Electron capture from N⁶⁺ (n = 2) into Na¹⁰⁺ (n = 3)

An electron in ℝ³ has H = −½Δ − 11/r_A − 7/r_B in atomic units, with A and B fixed R apart. In ξ = (r_A+r_B)/R and η = (r_B−r_A)/R, the level 3pσ of NaN¹⁷⁺ has axial angular momentum m = 0, one node in ξ and one node in η, and 4dσ has one more in η (the names are those of the united atom). How close do their energies E come for 4 ≤ R ≤ 7?

Bounds are rounded outwards (lower ones down, upper ones up). Percentages and the tables' bounds on the gap come from the printed numbers.

A's n = 3 parabolic state with n₁ = 1, n₂ = 1 has E ≈ −121/18 − 7/R + 252/(121R³), and B's n = 2 state with n₂ = 0 has E ≈ −49/8 − 11/R + 33/(7R²) − 66/(49R³). To order 1/R these uncertified curves meet at 4/(43/72) = 6.70, and with all their terms at 5.44. Their combinations have 1 + 0 = 1 or 2 nodes in η.

With E = −2p²/R², 2r_Ar_B(H−E) is the sum of X = −∂(ξ²−1)∂ + p²(ξ²−1) − 18Rξ on ξ > 1 and Y = −∂(1−η²)∂ + p²(1−η²) − 4Rη on |η| < 1. Both levels use X's second eigenvalue α, with Y's second or third β. Those never coincide, so 3pσ and 4dσ can't cross. As α + β grows with p and vanishes at a level, the level is above a trial energy exactly when α + β > 0 there. On Laguerre and Legendre series, X and Y are diagonal plus a sum of squares. Dropping the squares beyond a cut gives exact floors under α and β, and zeroing the coefficients beyond it gives ceilings.
At R = 5.437555 and p = 10.87511, 3pσ has α ≤ −41.392598 and β ≤ 41.392576, so α + β ≤ −0.000022, and 4dσ has α ≥ −41.39260 and β ≥ 41.39262, so α + β ≥ 0.00002. In Y, 118.3(1−η²) − 21.75η crests at η = −0.09 with the value 119.3, 77.9 above 3pσ's β ≈ 41.4, so the electron has to tunnel from B to A.

At 5.437555, cuts at N Laguerre and L Legendre terms give:
N | L | 3pσ | 4dσ | apart by at least | time
3 | 12 | [−8.029, −7.999] | [−8.005, −7.995] | overlap | 6 ms
3 | 14 | [−8.0045, −7.9995] | [−8.0042, −7.9995] | overlap | 7 ms
4 | 16 | [−8.000023, −8.000002] | [−8.000002, −7.999995] | overlap | 7 ms
4 | 18 | [−8.0000043, −8.0000029] | [−7.9999983, −7.9999969] | 0.0000046 | 8 ms
5 | 18 | [−8.00000328, −8.00000312] | [−7.99999728, −7.99999711] | 0.00000584 | 7 ms
5 | 20 | [−8.00000315, −8.00000313] | [−7.99999713, −7.99999712] | 0.000006 | 8 ms

From 4 to 7 the two trade places. The last column has each one's probability (uncertified) of being on B's side of the crest in Y's potential.
R | 3pσ | 4dσ | gap ≤ | on B
4 | [−8.62, −8.61] | [−8.46, −8.45] | 0.17 | >0.99, <0.01
5.4374 | [−8.000051, −8.000050] | [−8.000036, −8.000035] | 1.6×10⁻⁵ | 0.96, 0.04
5.4375 | [−8.0000192, −8.0000191] | [−8.0000115, −8.0000114] | 7.8×10⁻⁶ | 0.82, 0.18
5.437555 | [−8.000003140, −8.000003139] | [−7.999997125, −7.999997124] | 6.02×10⁻⁶ | 0.50, 0.50
5.4376 | [−7.9999913, −7.9999912] | [−7.9999842, −7.9999841] | 7.2×10⁻⁶ | 0.23, 0.77
5.4377 | [−7.999968, −7.999967] | [−7.999954, −7.999953] | 1.5×10⁻⁵ | 0.05, 0.95
7 | [−7.72, −7.71] | [−7.61, −7.60] | 0.12 | <0.01, >0.99

A table says nothing between its rows, but the product RE falls as R grows, by the virial theorem. So on a stretch [x, y] the gap is at least (y × 4dσ's floor at y − x × 3pσ's ceiling at x)/y. For instance,
on [6.907, 7], (6.907×7.73 − 7×7.61)/7 ≥ 0.0173;
on [6.82, 6.907], (6.82×7.74 − 6.907×7.63)/6.907 ≥ 0.0125;
on [6.738, 6.82], (6.738×7.75 − 6.82×7.65)/6.82 ≥ 0.00681;
on [5.4375563, 5.4375576], (5.4375563×8.0000027 − 5.4375576×7.9999965)/5.4375576 ≥ 4.28×10⁻⁶;
on [5.437555, 5.4375563], (5.437555×8.0000031 − 5.4375563×7.9999968)/5.4375563 ≥ 4.38×10⁻⁶;
on [5.4375537, 5.437555], (5.4375537×8.0000034 − 5.437555×7.9999972)/5.437555 ≥ 4.28×10⁻⁶;
on [5.4375524, 5.4375537], (5.4375524×8.0000038 − 5.4375537×7.9999975)/5.4375537 ≥ 4.38×10⁻⁶;
on [4.034, 4.108], (4.034×8.59 − 4.108×8.41)/4.108 ≥ 0.0252;
on [4, 4.034], (4×8.61 − 4.034×8.44)/4.034 ≥ 0.0974.
442 stretches prove a gap of at least 4.00×10⁻⁶, 583 stretches (5.5 s) prove 5.50×10⁻⁶, and 886 stretches (8.0 s) prove 5.90×10⁻⁶. So the least gap is in [5.90×10⁻⁶, 6.02×10⁻⁶], which fixes it to 2.0%; its top end is 9.8×10⁻⁵% of N⁶⁺'s n = 2 binding energy.

The slopes of the two series differ by 4/R² − 9.43/R³ + 10.3/R⁴ = 0.0883 at R = 5.44. With that, Landau–Zener theory (no bound) gives even odds of capture in one passage at the radial speed π(6.02×10⁻⁶)²/(2 ln 2 × 0.0883) = 9.3×10⁻¹⁰.